Sum-rule bounds on the polarizability of SeH⁻

SeH⁻ has a bond of 1.48 Å, with z pointing from Se to H. Ĥ is the Coulomb Hamiltonian of 8 electrons (28 more are frozen) in 8 orbitals: 7σ² 8σ² 4π⁴ of Hartree–Fock (RHF) in aug-cc-pVDZ, and the 4 virtual combinations spanning their coupled response to an electric field along z. Its rounded integrals define a finite-basis problem, not the continuum one. Energies are in Eh, with totals counted from E(RHF) = −2400.427 Eh. The Fock levels are 7σ −0.617 (84% on Se), 8σ −0.246 (63% on Se), 4π −0.090 (100% on Se), v₁ 0.300, v₂ 0.513 and v₃ 0.547. Percentages are uncertified weights of orbitals on atoms and, below, of vectors in excitations i → a of the RHF determinant (only the largest are listed).

ψ is the lowest of 492 ¹A₁ states (in C₂v). An excited state n, at ω above it, has strength s = |⟨n|Z|ψ⟩|², where Z sums the electrons' coordinates. Bound α_zz = 2Σs/ω in atomic units, from the sums m_k = Σsωᵏ, which are expectation values in ψ, and a sharp floor under ω. Bounds are rounded outwards. Widths are taken from the printed bounds; other table entries, intermediate steps and diagnostics use unrounded values.

Z takes ψ into 491 excited ¹A₁ states, as 50% 4π → v₂ and 46% 8σ → v₁. The lowest (85% 8σ → v₁) has ω ≥ Δ = 0.320. Both ψ and Δ come from an untimed diagonalization, and are then verified. The sums are m₀ = 8.61150, m₁ = 3.63321, m₂ = 1.58100 and m₃ = 0.731853. Putting every ω at Δ gives Unsöld's α_zz ≤ 2m₀/Δ = 17.223/0.320 ≈ 53.9. The mean is a₁ = m₁/m₀ = 0.42190, so by convexity α_zz ≥ 17.223/0.42190 ≈ 40.8. With the variance b₁² = m₂/m₀ − a₁² ≈ 0.00559, the worst case is a 2×2 matrix with elements a₁, b₁ and a* that has one level at Δ. That needs a* = 0.320 + 0.00559/(0.42190 − 0.320) ≈ 0.3749, so α_zz ≤ 17.223/(0.42190 − 0.00559/0.3749) ≈ 42.4. From m₃ the true element is a₂ ≈ 0.9246, and 17.223/(0.42190 − 0.00559/0.9246) ≈ 41.41 is a lower bound again. In general the sums through m_2k fix k Lanczos steps, and α_zz = 2m₀/(a₁ − b₁²/(a₂ − b₂²/…)). As the derivatives of 1/ω alternate in sign, this is too low when cut off after a_k (Gauss), and too high when closed by the a* that puts a pole at Δ (Radau):
k | a_k | b_k | a* | α_zz ≥ | ≤ | width/middle
1 | 0.4219 | 0.07477 | 0.3749 | 40.8 | 42.4 | 3.8%
2 | 0.9246 | 0.5745 | 0.9203 | 41.41 | 41.81 | 0.96%
3 | 1.370 | 0.6311 | 1.206 | 41.62 | 41.74 | 0.29%
4 | 1.659 | 0.7238 | 1.478 | 41.695 | 41.722 | 0.065%
5 | 1.986 | 0.7113 | 1.317 | 41.7134 | 41.7192 | 0.014%

The 5 steps take 2 ms. At k = 2, Gauss puts the rounded strengths 8.433 at 0.411 and 0.179 at 0.935, and Radau 1.889 at 0.320, 6.702 at 0.447 and 0.021 at 1.500. The uncertified spectrum's main lines are 1.43 at 0.321 (85% 8σ → v₁), 6.67 at 0.432 (80% 4π → v₂) and 0.239 at 0.542 (66% 8σ → v₃). Radau's pole at Δ gives 28% of its bound, and the real level 21% of α_zz. The upper side has 21% of the unrounded slack. The oscillator strengths sum to 2m₁ = 7.27, against 8 active electrons.

For comparison, coupled Hartree–Fock with all electrons and all of aug-cc-pVDZ gives α_zz = 40.2 (uncertified). At a frequency ν < 0.320, 2/ω becomes 1/(ω − ν) + 1/(ω + ν). At k = 5, the ν² coefficient of α_zz lies in [259.30, 260.09], and α_zz(ν) in:
ν | k = 1 | k = 2 | k = 5
0.096 | [43.0, 45.2] | [43.78, 44.42] | [44.261, 44.278]
0.19 | [51.2, 57.1] | [52.5, 54.9] | [54.17, 54.31]
0.29 | [77.3, 142.7] | [82.1, 117.8] | [99.9, 109.4]

Changing Se–H from 1.48 Å, with new orbitals:
Se–H | Δ | m₀ | a₁ | b₁ | α_zz at k = 1 | at k = 5
1.30 Å | 0.348 | 8.068 | 0.4466 | 0.0605 | [36.12, 36.92] | [36.4971, 36.4997]
1.70 Å | 0.288 | 9.236 | 0.3840 | 0.100 | [48.1, 51.6] | [50.527, 50.544]
2.00 Å | 0.244 | 9.818 | 0.3227 | 0.127 | [60.8, 68.5] | [66.929, 66.967]
2.40 Å | 0.180 | 10.64 | 0.2539 | 0.144 | [83.8, 101.9] | [99.32, 99.44]

So α_zz rises at each step from 1.30 Å to 2.40 Å.